Ground-state phase diagram of the hard-core lattice gas on the rectangular lattice

The infinite rectangular lattice consists of the integer points (x, y), with metric R² = x² + 2y². Each site has an occupation n = 0 or 1, and H = Σ V nᵢnⱼ − Σ μ nᵢ, counting each pair once, with couplings labelled by symmetry class. No two particles may form a pair of class 1, 2, 3 or 4.

class | R² | example | pairs per site
1 | 1 | (0,0) to (1,0) | 1
2 | 2 | (0,0) to (0,1) | 1
3 | 3 | (0,0) to (1,1) | 2
4 | 4 | (0,0) to (2,0) | 1
5 | 6 | (0,0) to (2,1) | 2
6 | 8 | (0,0) to (0,2) | 1
7′ | 9 | (0,0) to (3,0) | 1

Bound the ground-state energy per site, E₀, for all real V₅, V₆, V₇′ and μ.

With spatial averages θ = ⟨n⟩ and P = ⟨nᵢnⱼ⟩, the energy per site is E = −μθ + 2V₅P₅ + V₆P₆ + V₇′P₇′. An inequality that holds in every state of a small cluster can be averaged over all the cluster's symmetry images. That makes it a linear constraint on these moments in any configuration, periodic or not. Below, a, b, c, … are the values on a cluster's sites, in order, and brackets give the classes of their pairs.

On the pair a (0,0), b (0,2) [in class 6], L₁ = ⟨b(1−a)⟩ = θ − P₆ ≥ 0.
On the right triangle a (0,0), b (3,0), c (1,1) [ac excluded; bc in class 5; ab in 7′], the integer N = a−b+c has ⟨N⟩ = θ and ⟨N²⟩ = 3θ − 2P₅ − 2P₇′, so N(N−1) ≥ 0 gives L₂ = θ − P₅ − P₇′ ≥ 0.
On a (0,−1), b (−2,0), c (1,0), d (0,1) [ac, cd excluded; ab, bd in 5; ad in 6; bc in 7′], N = a−b+c+d has ⟨N⟩ = 2θ and ⟨N²⟩ = 4θ − 4P₅ + 2P₆ − 2P₇′, so N(N−1) ≥ 0 gives L₃ = θ − 2P₅ + P₆ − P₇′ ≥ 0.
On a (0,0), b (1,0), c (2,0), d (0,1), e (1,1), f (2,1) [ab, ac, ad, ae, bc, bd, be, bf, ce, cf, de, df, ef excluded; af, cd in 5], N = a+b+c+d+e+f has ⟨N⟩ = 6θ and ⟨N²⟩ = 6θ + 4P₅, so (N−1)(N−2) ≥ 0 gives L₄ = 1 − 6θ + 2P₅ ≥ 0.
On a (0,0), b (1,0), c (2,0), d (−1,1), e (0,1), f (1,1), g (2,1), k (0,2), l (1,2), add these lines, whose means follow the arrows:
  −(a + b + d + e + f + g + k) → −7θ
  ag + bd + dl + gk → 4P₅
  ak → P₆
  dg → P₇′
  bk − cl → 0, in a further class 7, with R² = 9
Over 26 allowed states the least sum is −1, so L₅ = 1 − 7θ + 4P₅ + P₆ + P₇′ ≥ 0.

These, with the obvious P₅ ≥ 0, P₆ ≥ 0 and P₇′ ≥ 0, enclose a polytope with 7 vertices. As E is linear, its least value at a vertex bounds E₀ from below.

vertex | k with Lₖ = 0 | θ | P₅ | P₆ | P₇′ | E
I | 1, 2, 3 | 0 | 0 | 0 | 0 | 0
II | 1, 2, 3, 4 | 1/4 | 1/4 | 1/4 | 0 | (2V₅ + V₆ − μ)/4
III | 3, 4, 5 | 1/5 | 1/10 | 0 | 0 | (V₅ − μ)/5
IV | 1, 2, 4 | 1/6 | 0 | 1/6 | 1/6 | (V₆ + V₇′ − μ)/6
V | 1, 4, 5 | 1/6 | 0 | 1/6 | 0 | (V₆ − μ)/6
VI | 2, 3, 4, 5 | 1/6 | 0 | 0 | 1/6 | (V₇′ − μ)/6
VII | 5 | 1/7 | 0 | 0 | 0 | −μ/7

Periodic structures realize these:
I: the empty lattice.
II: particles only where x + 2y ≡ 0 mod 4 (4-site cell).
III: particles only where 2x − y ≡ 0 mod 5 (5-site cell).
IV: particles only where 2x + 3y ≡ 0 mod 6 (6-site cell).
V: particles only where x + 3y ≡ 0 mod 6 (6-site cell).
VI: particles only where 2x − y ≡ 0 mod 6 (6-site cell).
VII: particles only where 2x − y ≡ 0 mod 7 (7-site cell).

As all 7 are realized, the bound is always exact. A realized vertex is a ground state wherever no adjacent vertex (in brackets) is lower, for example:
V: μ ≥ V₆ (I), 6V₅ + V₆ ≥ μ (II), 6V₅ ≥ 5V₆ + μ (III), V₇′ ≥ 0 (IV), V₇′ ≥ V₆ (VI), μ ≥ 7V₆ (VII).
VI: μ ≥ V₇′ (I), 6V₅ + 3V₆ ≥ 2V₇′ + μ (II), 6V₅ ≥ 5V₇′ + μ (III), V₆ ≥ 0 (IV), V₆ ≥ V₇′ (V), μ ≥ 7V₇′ (VII).
VII: μ ≥ 0 (I), 7V₅ ≥ 2μ (III), 7V₆ ≥ μ (V), 7V₇′ ≥ μ (VI).

The last table starts from the box in which each moment has its own range, and admits the Lₖ by cluster size. It counts the region's vertices and those that a structure realizes. The searches whose results were kept took 0.08 s, with candidate clusters and inequalities already listed.

inequalities | vertices | realized | relative volume
none | 16 | 1 | 8150
up to 2 sites | 12 | 1 | 4080
up to 3 sites | 7 | 1 | 1020
up to 4 sites | 7 | 1 | 849
up to 6 sites | 7 | 6 | 1.02
up to 9 sites | 7 | 7 | 1.00